Gap of a frustration-free condensate with 3 modes

N bosons with annihilators a, b, c have the Hamiltonian H/N, where H = 2B₁†B₁ + B₂†B₂ + B₃†B₃ + B₄†B₄ + B₅†B₅ + B₆†B₆ and
B₁ = a² − ac
B₂ = a² − c²
B₃ = ab − c²
B₄ = b² − bc
B₅ = b² − c²
B₆ = bc − c²
Bound the least nonzero level Δ as N → ∞.

All bounds are rounded outwards (lower ones down, upper ones up). The percentage width comes from the printed bounds.

H is a sum of positive terms hᵢⱼ, one for each pair of particles. On monomials in the creation operators it acts by differentiation, and is an integer matrix. Two particles: H = [[6,0,−2,0,0,−2], [0,1,0,0,0,−2], [−4,0,2,0,0,0], [0,0,0,4,−1,−2], [0,0,0,−2,2,−2], [−2,−1,0,−2,−1,8]] on a²,ab,ac,b²,bc,c². So a pair term has norm at most 10.213.

Upper bounds. A condensate φ on which every B vanishes has zero energy. Move one boson to an eigenvector of the weighted sum of ∇B∇Bᵀ/|φ|². That state is an eigenstate of H/N up to an error of order 1/√N, so each nonzero eigenvalue x is at least Δ. For example, by amplitudes a:b:c,
1:1:1 has [[7,1,−8], [1,7,−8], [−8,−8,16]]/3, x(x − 2)(x − 8) = 0, so Δ ≤ 2.

Lower bounds. H² sums products of pair terms that coincide (≥ 0), share one particle (T) or are disjoint (R ≥ 0). If T + tR ≥ κH for n particles and some fixed t, averaging over the n-subsets of N particles gives T + tR(n − 3)/(N − 3) ≥ κH(N − 2)/(n − 2). For large N the left side is at most H², so Δ ≥ κ/(n − 2). For n = 3, κ is the least generalized eigenvalue away from the zero mode. On the class of connected states on which H acts:
a³,a²b,a²c,ab²,abc,ac²,b³,b²c,bc²,c³: H = [[18,0,−4,0,0,−2,0,0,0,0], [0,8,0,0,−2,−2,0,0,−2,0], [−12,0,10,0,0,−4,0,0,0,−6], [0,0,0,6,−1,−2,0,0,−2,0], [0,−4,0,−2,5,−2,0,0,0,−6], [−6,−2,−4,−2,−1,12,0,0,0,0], [0,0,0,0,0,0,12,−2,−2,0], [0,0,0,0,0,0,−6,8,−4,−6], [0,−2,0,−2,0,0,−6,−4,12,−6], [0,0,−2,0,−1,0,0,−2,−2,24]], T = [[240,0,−72,0,0,−16,0,0,0,24], [0,26,8,4,−10,−18,0,4,−12,24], [−216,8,104,8,8,−40,0,8,8,−120], [0,4,8,18,−5,−12,0,4,−18,18], [0,−20,16,−10,20,−6,0,8,12,−120], [−48,−18,−40,−12,−3,82,0,0,8,6], [0,0,0,0,0,0,102,−24,−18,24], [0,4,8,4,4,0,−72,66,−32,−102], [0,−12,8,−18,6,8,−54,−32,100,−144], [24,8,−40,6,−20,2,24,−34,−48,390]], κ = −1.349
That proves nothing.

Lower bounds on Δ as n grows. Knabe's version uses only the n-particle gap ε and the pair term's norm, and the other columns are κ/(n − 2):
n | largest matrix | gap ε of H ≥ | Knabe (ε − 10.213)/(n − 2) | t = 0 | t = 1 | t = 100 | seconds
3 | 10 | 2.741 | none | fails (≈ −1.3) | fails (≈ −1.3) | fails (≈ −1.3) | 0.01
4 | 15 | 4.796 | none | fails (≈ −0.13) | 0.369 | 1.87 | 0.02
5 | 21 | 6.928 | none | 0.457 | 0.890 | 1.953 | 0.02
7 | 36 | 11.1 | 0.1774 | 0.955 | 1.32 | 1.978 | 0.02
10 | 66 | 17.21 | 0.874 | 1.22 | 1.57 | 1.988 | 0.04
15 | 136 | 27.26 | 1.31 | 1.35 | 1.74 | 1.9933 | 0.1
25 | 351 | 47.3 | 1.61 | 1.43 | 1.85 | 1.9964 | 0.7

So 1.9964 ≤ Δ ≤ 2, a width of 0.18% of the upper bound. A worst state (uncertified) at n = 25, t = 100 has mean composition 34:34:32%, against 33:33:33% (100% in all before rounding) for the best condensate above.